Freezing one spin at a time: a lower bound for a 12-site piece of the triangular lattice in the Hubbard model

The sites, with one orbital each, lie on a triangular grid:

                 1
   2   3   4   5
 6       7       8
   9  10      11  12

The 14 nearest-neighbour bonds are 2–3–4–5, 9–10, 11–12, 1–5, 2–6, 3–7, 4–7, 5–8, 6–9, 7–10, 8–11 and 8–12. The Hamiltonian is H = −t Σ hᵢⱼ + U Σ nᵢ↑nᵢ↓, where hᵢⱼ = Σσ (c†ᵢσ cⱼσ + h.c.) hops along a bond. Here t = 1 and U = 3, so energies are in units of t.

We bound E₀, the lowest energy of this finite lattice model with 12 electrons, from below using only 12×12 matrices.

Bounds are rounded outwards (lower ones down, upper ones up), unless marked “about”. Gaps and percentages come from the printed numbers.

The one-electron levels are −2.579, −2.176, −1.512, −1 (twice), 0.266, 0.678, 1 (twice), 1.286, 2 and 2.036, so 12 free electrons close a shell below a gap of 0.412. Minimizing the one-body part and the interaction separately gives about −16.00. From above, the best determinant found, with Sᶻ = 1, gives −7.381 and a Lanczos vector of spin 1 over 853,776 determinants gives E₀ ≤ −8.639, a correlation energy of 1.258.

Every multiplet has a state with six electrons of each spin. Write H = H↑ + H↓, where H↑ has the up spins' one-body terms and half of the interaction. The down electrons don't move in H↑ (a Falicov–Kimball model), so its minimum is found by freezing them on six sites, raising those by 1.5, and filling the lowest six levels. H↓ has the same minimum. There are 924 patterns, in 370 symmetry classes, and all were bounded in interval arithmetic in 0.01 s. These are the lowest eight and the highest two. A bond is cut if just one of its ends holds a frozen electron.

frozen on | equivalent patterns | bonds cut | moving electrons there | energy ≥
{2, 4, 7, 8, 9, 11} | 4 | 11 | 1.48 | −4.8690
{3, 5, 6, 7, 11, 12} | 2 | 11 | 1.52 | −4.8611
{2, 5, 7, 9, 11, 12} | 2 | 12 | 1.48 | −4.8344
{2, 4, 7, 9, 11, 12} | 2 | 10 | 1.56 | −4.8146
{3, 5, 6, 7, 8, 11} | 4 | 10 | 1.57 | −4.8121
{1, 3, 6, 7, 8, 11} | 4 | 10 | 1.51 | −4.8109
{2, 7, 8, 9, 11, 12} | 2 | 8 | 1.74 | −4.8041
{2, 5, 7, 8, 9, 11} | 4 | 11 | 1.53 | −4.7984
{1, 2, 3, 6, 9, 10} | 2 | 4 | 2.07 | −3.6944
{1, 2, 5, 6, 9, 10} | 1 | 4 | 2.20 | −3.6090

With {2, 4, 7, 8, 9, 11} frozen, the filled levels are −1.863, −1.468, −0.958, −0.699, −0.500 and 0.618, and the next is 1.551. Before rounding, the filled levels add up to the table's first energy, so E₀ ≥ 2×(−4.8690) = −9.7380. That closes 85% of the distance from −16.00 to the upper bound and leaves 87% of the correlation energy.

Nothing yet makes the frozen and the moving electrons share one density, as the two spins do at Sᶻ = 0 in any multiplet. Adding Σ wᵢ(nᵢ↑ − nᵢ↓) to H↑ and subtracting it from H↓ leaves H unchanged, and keeps the halves mirror images. A moving electron now pays wᵢ and a frozen one −wᵢ. The table gives mean densities per spin and site for the pattern above, each rounded on its own, and tuned values of w, with w₁ = 0.

equivalent sites | frozen | moving | trial state | w
1 | 0 | 0.96 | 0.52 | 0
2, 10 | 1/2 | 0.50 | 0.52 | −0.12
3, 7 | 1/2 | 0.46 | 0.48 | −0.28
4 | 1 | 0.28 | 0.51 | −0.14
5 | 0 | 0.75 | 0.54 | −0.06
6, 9 | 1/2 | 0.49 | 0.50 | −0.1
8 | 1 | 0.27 | 0.52 | −0.3
11, 12 | 1/2 | 0.42 | 0.46 | −0.24

lowest patterns now | bonds cut | filled levels' sum ≥ | Σw over the pattern | energy ≥
{2, 5, 7, 9, 11, 12} | 12 | −5.7400 | −1.04 | −4.7000
{2, 4, 5, 7, 9, 11} | 11 | −5.6395 | −0.94 | −4.6995
{1, 2, 4, 9, 11, 12} | 10 | −5.5352 | −0.84 | −4.6952
{1, 2, 4, 7, 9, 11} | 11 | −5.5746 | −0.88 | −4.6946
{1, 2, 4, 7, 8, 9} | 12 | −5.6306 | −0.94 | −4.6906
{1, 2, 5, 7, 9, 11} | 11 | −5.4863 | −0.8 | −4.6863

So E₀ ≥ 2×(−4.7000) = −9.4000, and the gap shrinks by 31%, to 60% of the correlation energy. For other U and electron numbers N the same steps give:

U | N | a lowest pattern at w = 0 | bonds cut | E₀ ≥ | with tuned w | E₀ ≤ (determinant)
−4 | 12 | {1, 2, 5, 7, 9, 11} | 11 | −32.411 | −32.301 | −29.860
0.5 | 12 | {3, 6, 7, 8, 11, 12} | 7 | −14.788 | −14.515 | −14.432
2 | 12 | {3, 5, 7, 8, 11, 12} | 6 | −11.481 | −10.978 | −9.885
4 | 12 | {2, 4, 7, 8, 9, 11} | 11 | −8.411 | −8.163 | −5.744
8 | 12 | {2, 5, 7, 9, 11, 12} | 12 | −5.228 | −5.187 | −2.970
16 | 12 | {2, 5, 7, 9, 11, 12} | 12 | −2.877 | −2.875 | −1.496
3 | 6 | {1, 2, 5} | 4 | −11.853 | −11.117 | −10.184
3 | 8 | {1, 5, 11, 12} | 4 | −12.733 | −12.420 | −10.958
3 | 10 | {1, 2, 4, 8, 11} | 9 | −12.339 | −11.914 | −10.275
3 | 14 | {3, 4, 6, 7, 8, 11, 12} | 6 | −5.698 | −4.833 | −2.854
3 | 16 | {2, 3, 4, 5, 6, 7, 9, 10} | 2 | 0.419 | 1.079 | 2.533
3 | 18 | {2, 3, 4, 5, 6, 7, 8, 9, 10} | 3 | 7.789 | 8.538 | 9.314